Consistent marginals for a spin-½ Heisenberg strip with four sites, one square and one pendant spin per cell

Each cell n ∈ ℤ has spins aₙ, bₙ, cₙ and dₙ of length ½ (ħ = 1), and

H = Σₙ [aₙ·bₙ + aₙ·cₙ + cₙ·dₙ + cₙ·cₙ₊₁ + dₙ·aₙ₊₁].

Bound the ground-state energy per cell, e, by requiring a cluster's density matrix to look translation invariant.

Gaps and percentages come from the printed, rounded numbers.

On the consecutive sites b₁, c₁, d₁, a₂, b₂, c₂, d₂ (written b₁…d₂), sharing each term equally among its copies gives

K = a₂·b₂ + a₂·c₂ + (1/2) (c₁·d₁ + c₂·d₂) + c₁·c₂ + d₁·a₂,

whose translates add up to H. The sectors of K begin at −2.1480 for total spin ½ (14 multiplets), −1.990 for 3/2 (14), −0.953 for 5/2 (6) and 1.25 for 7/2 (1). The lowest is a root of 256λ⁴ + 768λ³ + 416λ² − 144λ − 67. So e ≥ −2.1480 (bounds are verified and rounded outwards). Averaged over translations, the true state has the same reduced density matrix (marginal) on b₁c₁d₁ and b₂c₂d₂, and minimizing ⟨K⟩ under that condition raises the bound to −2.0961. To see what matters, each row below requires one more operator to have the same mean on all its copies in the cluster. Each was picked for its gain and simplicity, from up to 13 tried at that step.

operator | copies' means in the previous optimal density matrix | e ≥ | part of the full gain so far
bₙ·cₙ | 0.00, 0.22 | −2.0962 | 99.8%

The multipliers of these conditions add terms that cancel between translates. Rounded, they give the certificate

K′ = a₂·b₂ + a₂·c₂ + 0.5 c₁·d₁ + 0.5 c₂·d₂ + c₁·c₂ + d₁·a₂ − 0.75 b₁·c₁ + 0.75 b₂·c₂.

The sectors of K′ begin at −2.0962 for total spin ½, −2.063 for 3/2, −1.012 for 5/2 and 1.25 for 7/2. So e ≥ −2.0962. The full −2.0961 uses all the conditions, in a separate certificate.

Matrix-product states of bond dimension χ give e ≤ −1.780 (χ = 2), −1.883 (χ = 4), −1.909 (χ = 8) and −1.916 (χ = 16 to 32). The best product state found has −1.250, so the correlation energy is about 0.666. The table's three lower bounds impose no condition, equal means for the terms of H, and equal marginals. The gap from the third to −1.916 is given relative to the correlation energy.

best cluster tried of each length | states | no condition | terms of H | marginals | gap | time
c₁…c₂ | 32 | −2.202 | −2.202 | −2.202 | 43% | 0.06 s
c₁…d₂ | 64 | −2.1480 | −2.146 | −2.146 | 35% | 0.04 s
b₁…d₂ | 128 | −2.1480 | −2.146 | −2.0961 | 27% | 0.05 s
a₁…d₂ | 256 | −2.211 | −2.099 | −2.096 | 27% | 0.2 s
c₁…c₃ | 512 | −2.047 | −1.984 | −1.971 | 8.3% | 0.1 s
b₁…c₃ | 1024 | −2.047 | −1.984 | −1.955 | 5.9% | 0.4 s
a₁…c₃ | 2048 | −2.064 | −1.981 | −1.951 | 5.3% | 2 s
d₁…c₄ | 4096 | −2.021 | −1.969 | −1.940 | 3.6% | 7 s

Hence −1.940 ≤ e ≤ −1.916. The lower bound comes from the marginals on d₁…c₄, by a separate certificate that is not printed. On d₁…c₄, operators outside H close 55% of the gap left at −1.969.

uncertified mean | optimum on 7 spins | on 12 | trial state
aₙ·bₙ | −0.522 | −0.545 | −0.556
aₙ·cₙ | −0.257 | −0.268 | −0.267
cₙ·dₙ | −0.391 | −0.458 | −0.474
cₙ·cₙ₊₁ | −0.516 | −0.307 | −0.272
dₙ·aₙ₊₁ | −0.410 | −0.362 | −0.348
bₙ·cₙ | 0.193 | 0.206 | 0.206

The optimum has entropy 1.00 bits on b₁…d₂ but 2.09 on b₁c₁d₁, a drop that no translation-invariant state can have. On d₁…c₄ the drop is 0.39 bits.